Testing the largest local energy for a quadratic-plus-sextic potential in three dimensions

(a) A particle in three dimensions has H = −∇² + V with V = r⁶/4 − 2r² (ħ²/2m = 1). E₀ is its lowest energy. The ground state has no node, so work among radial states. Here ∇²ψ = ψ″ + 2ψ′/r, with weight r². Let φ > 0 have −φ′/φ = W, where W = −3r³ − r/2. Prove or refute the claim E₀ ≤ sup Hφ/φ.
(b) As in (a), with V = r⁶/2 − 2r² and W = −3r³/2 − r/2.
(c) As in (a), with V = 2r⁶ − 2r² and W = −3r³/2.

Bounds are rounded outwards (lower ones down, upper ones up). Gaps and percentages come from the rounded numbers as printed.

(a) The local energy is U = Hφ/φ = V + div W − W², where div W = W′ + 2W/r. Here
  div W = −15r² − 3/2 and W² = 9r⁶ + 3r⁴ + r²/4
  U = −35r⁶/4 − 3r⁴ − 69r²/4 − 3/2
  −3/2 − U = 35r⁶/4 + 3r⁴ + 69r²/4 ≥ 0
so sup U ≤ −3/2 = −1.5. That would bound E₀ if φ were a trial state, but it is not normalizable.

The other half of Barta's inequality, E₀ ≥ inf U, holds for any other W too, and needs no decay. With W = ar², U = r⁶/4 − a²r⁴ − 2r² + 4ar, and inf U is largest near a = 0.708. For W = r²/2,
  div W = 2r and W² = r⁴/4
  U = r⁶/4 − r⁴/4 − 2r² + 2r
  U + 1/2 = r⁶/4 − r⁴/4 − 2r² + 2r + 1/2 = r(r − 4/3)²(r³/4 + 2r²/3 + 13r/12 + 46/27) + (50/81)(r − 5/6)² + 52/729 ≥ 0
so E₀ ≥ −1/2 = −0.5. That exceeds −3/2, so the claim is false.

Upper bound. Take ψ = (1 + 4r²/3)χ with χ = e^(−r²), so that ψ′/χ = 2r/3 − 8r³/3. Averaging over the normalized χ², ⟨rⁿ⁺²⟩/⟨rⁿ⟩ = (n + 3)/4, so ⟨r²⟩ = 3/4, ⟨r⁴⟩ = 15/16, ⟨r⁶⟩ = 105/64, ⟨r⁸⟩ = 945/256 and ⟨r¹⁰⟩ = 10395/1024. Then
  norm = ⟨16r⁴/9 + 8r²/3 + 1⟩ = 5/3 + 2 + 1 = 14/3
  kinetic = ⟨64r⁶/9 − 32r⁴/9 + 4r²/9⟩ = 35/3 − 10/3 + 1/3 = 26/3
  potential = ⟨4r¹⁰/9 + 2r⁸/3 − 119r⁶/36 − 16r⁴/3 − 2r²⟩ = 1155/256 + 315/128 − 4165/768 − 5 − 3/2 = −1901/384
and E₀ ≤ (26/3 − 1901/384)/(14/3) = 1427/1792 < 0.80.

So −0.50 ≤ E₀ ≤ 0.80, a gap of 45% of the zero-point energy (2.89). Numerically (uncertified) E₀ ≈ 0.711. On the same scale the lower bound misses it by 42%, and the upper by 3.1%.

(b) Here
  div W = −15r²/2 − 3/2 and W² = 9r⁶/4 + 3r⁴/2 + r²/4
  U = −7r⁶/4 − 3r⁴/2 − 39r²/4 − 3/2
  −3/2 − U = 7r⁶/4 + 3r⁴/2 + 39r²/4 ≥ 0
so sup U ≤ −3/2 = −1.5. That would bound E₀ if φ were a trial state, but it is not normalizable.

With W = ar, U = r⁶/2 − (a² + 2)r² + 3a, and inf U is largest near a = 1.04. For W = r,
  div W = 3 and W² = r²
  U = r⁶/2 − 3r² + 3
  U − 1/8 = r⁶/2 − 3r² + 23/8 = (r² − 3/2)²(r²/2 + 15/16) + (9/16)(r² − 7/6)² ≥ 0
so E₀ ≥ 1/8 > 0.12. That exceeds −3/2, so the claim is false.

Upper bound. Take ψ = (1 + 2r²)χ with χ = e^(−5r²/4), so that ψ′/χ = 3r/2 − 5r³. Averaging over the normalized χ², ⟨rⁿ⁺²⟩/⟨rⁿ⟩ = (n + 3)/5, so ⟨r²⟩ = 3/5, ⟨r⁴⟩ = 3/5, ⟨r⁶⟩ = 21/25, ⟨r⁸⟩ = 189/125 and ⟨r¹⁰⟩ = 2079/625. Then
  norm = ⟨4r⁴ + 4r² + 1⟩ = 12/5 + 12/5 + 1 = 29/5
  kinetic = ⟨25r⁶ − 15r⁴ + 9r²/4⟩ = 21 − 9 + 27/20 = 267/20
  potential = ⟨2r¹⁰ + 2r⁸ − 15r⁶/2 − 8r⁴ − 2r²⟩ = 4158/625 + 378/125 − 63/10 − 24/5 − 6/5 = −3279/1250
and E₀ ≤ (267/20 − 3279/1250)/(29/5) = 26817/14500 < 1.85.

So 0.12 ≤ E₀ ≤ 1.85, a gap of 52% of the zero-point energy (3.30). Numerically (uncertified) E₀ ≈ 1.756. On the same scale the lower bound misses it by 50%, and the upper by 2.8%.

(c) Here
  div W = −15r²/2 and W² = 9r⁶/4
  U = −r⁶/4 − 19r²/2
  −U = r⁶/4 + 19r²/2 ≥ 0
so sup U ≤ 0. That would bound E₀ if φ were a trial state, but it is not normalizable.

With W = ar, U = 2r⁶ − (a² + 2)r² + 3a, and inf U is largest near a = 1.68. For W = 2r,
  div W = 6 and W² = 4r²
  U = 2r⁶ − 6r² + 6
  U − 2 = 2r⁶ − 6r² + 4 = (r² − 1)²(2r² + 4) ≥ 0
so E₀ ≥ 2. That exceeds 0, so the claim is false.

Upper bound. Take ψ = (1 + r²)χ with χ = e^(−7r²/4), so that ψ′/χ = −7r³/2 − 3r/2. Averaging over the normalized χ², ⟨rⁿ⁺²⟩/⟨rⁿ⟩ = (n + 3)/7, so ⟨r²⟩ = 3/7, ⟨r⁴⟩ = 15/49, ⟨r⁶⟩ = 15/49, ⟨r⁸⟩ = 135/343 and ⟨r¹⁰⟩ = 1485/2401. Then
  norm = ⟨r⁴ + 2r² + 1⟩ = 15/49 + 6/7 + 1 = 106/49
  kinetic = ⟨49r⁶/4 + 21r⁴/2 + 9r²/4⟩ = 15/4 + 45/14 + 27/28 = 111/14
  potential = ⟨2r¹⁰ + 4r⁸ − 4r⁴ − 2r²⟩ = 2970/2401 + 540/343 − 60/49 − 6/7 = 1752/2401
and E₀ ≤ (111/14 + 1752/2401)/(106/49) = 41577/10388 < 4.01.

So 2.00 ≤ E₀ ≤ 4.01, a gap of 43% of the zero-point energy (4.66). Numerically (uncertified) E₀ ≈ 3.890. On the same scale the lower bound misses it by 41%, and the upper by 2.6%.